Two atoms in a one-dimensional trap with a point barrier

Atoms A and B of masses 1 and 1 move on a continuous line, each in a harmonic trap with ħ = ω = 1, at whose centre sits a fixed point barrier C. Pairs repel by gδ(x − x′), with g(AB) = 10, g(AC) = 0.5 and g(BC) = 3. E is the second level of odd parity.

Bounds are rounded outwards (lower ones down, upper ones up). Gaps come from the printed numbers.

In mass-scaled coordinates this is a plane oscillator, where a pair of reduced mass μ makes a δ line of strength γ = g√μ: 10√(1/2) = 7.0711 for AB, 0.5√1 = 0.50000 for AC and 3√1 = 3.0000 for BC. Each ordering fills a wedge of angle φ, with cos²φ = (1/2) × 1/1² = 1/2 (45.00°) for BAC, cos²φ = (1/2) × 1/1² = 1/2 (45.00°) for ABC and φ = 90° for ACB. Free levels are 2, 2, 4, 4, 4, 4, 6, 6, …, and hard cores on all three pairs give 1 + 180°/45.00° in BAC, so 2 ≤ E ≤ 5.

In the free states with (1, 0) and (0, 1) quanta along and across AB, √π V = 7.0711 × [[1, 0], [0, 0]] + 0.50000 × [[1/2, 1/2], [1/2, 1/2]] + 3.0000 × [[1/2, −1/2], [−1/2, 1/2]] ≈ [[8.821, −1.250], [−1.250, 1.750]], with eigenvalues 1.536 and 9.035, so first order estimates 2 + 9.035/√π = 7.097, beyond even the hard-core value.

Weinstein weakens each line by letting it act on only n Hermite modes. With G their free resolvent, each negative eigenvalue of 1/γ + G(ε) is a level lifted above ε. Take ε = 3.4 and the mode x exp(−x²/2), which leaves 1.9 for the motion across. On one line G = Γ(−0.7)/2Γ(−0.2) = 0.36708. Between lines whose directions differ by θ, √π G = Σⱼ C(2j, j) 4⁻ʲ cos²ʲ⁻¹θ (cos²θ − 2j sin²θ)/(2j + 2 − ε):
AB and AC, θ = 45.00°: √(1/2) × [−1/1.4 − (1/4)/0.6 − (9/32)/2.6 − (25/128)/4.6 − (245/2048)/6.6 + …], so the whole series gives G = −0.52445
AB and BC, θ = 45.00°: √(1/2) × [−1/1.4 − (1/4)/0.6 − (9/32)/2.6 − (25/128)/4.6 − (245/2048)/6.6 + …], so G = −0.52445
AC and BC, θ = 180° − 90.00°: G = 0 at a right angle.
On AB, AC and BC, 1/γ + G = [[0.14142 + 0.36708, −0.52445, −0.52445], [−0.52445, 2.00000 + 0.36708, 0], [−0.52445, 0, 0.33333 + 0.36708]], with eigenvalues −0.00024, 1.06 and 2.52. Of two free levels under 3.4, one can stay, so E ≥ 3.4. At 3.45, [[0.568, −0.531, −0.531], [−0.531, 2.426, 0], [−0.531, 0, 0.760]] lifts zero of two, too few.

Rayleigh–Ritz with polynomials in each wedge's polar coordinates gives upper bounds. Gaps are relative to the shift from 2, about 1.59.
n | trial functions | lower | upper | gap | time
1 | 6 | 3.40 | 4.55 | 72% | 0.15 s
2 | 18 | 3.579 | 3.620 | 2.6% | 0.16 s
4 | 60 | 3.58605 | 3.58666 | 0.038% | 0.17 s
8 | 126 | 3.586540 | 3.586608 | 0.0043% | 0.26 s
16 | 270 | 3.5865975 | 3.5866070 | 0.00060% | 0.54 s
32 | 432 | 3.5866055 | 3.5866070 | 9.4×10⁻⁵% | 1.4 s
So 3.5866055 ≤ E ≤ 3.5866070. Eight modes give 2.688 without AB (whose trial ⟨V⟩ is 0.134), 3.420 without AC (whose trial ⟨V⟩ is 0.158) and 3.038 without BC (whose trial ⟨V⟩ is 0.174).

The same methods enclose the other low levels of this symmetry.
level | free | bounds (lower at n = 8) | all cores hard
lowest | 2 | [2.410174, 2.410230] | 1 + 180°/90.00° ≈ 3.000 in ACB
third | 4 | [4.35421, 4.35436] | 1 + 180°/45.00° ≈ 5.000 in ABC
fourth | 4 | [4.491588, 4.491613] | 3 + 180°/90.00° ≈ 5.000 in ACB
fifth | 4 | [4.836922, 4.836923] | 1 + 360°/90.00° ≈ 5.000 in ACB
sixth | 4 | [5.51783, 5.51814] | 3 + 180°/45.00° ≈ 7.000 in BAC

Scaling all couplings:
g(AB), g(AC), g(BC) | lower at n = 16 | upper
1, 0.05, 0.3 | 2.4246980 | 2.4246987
5, 0.25, 1.5 | 3.2296747 | 3.2296827
20, 1, 6 | 3.8927197 | 3.8927285
100, 5, 30 | 4.5913373 | 4.5913414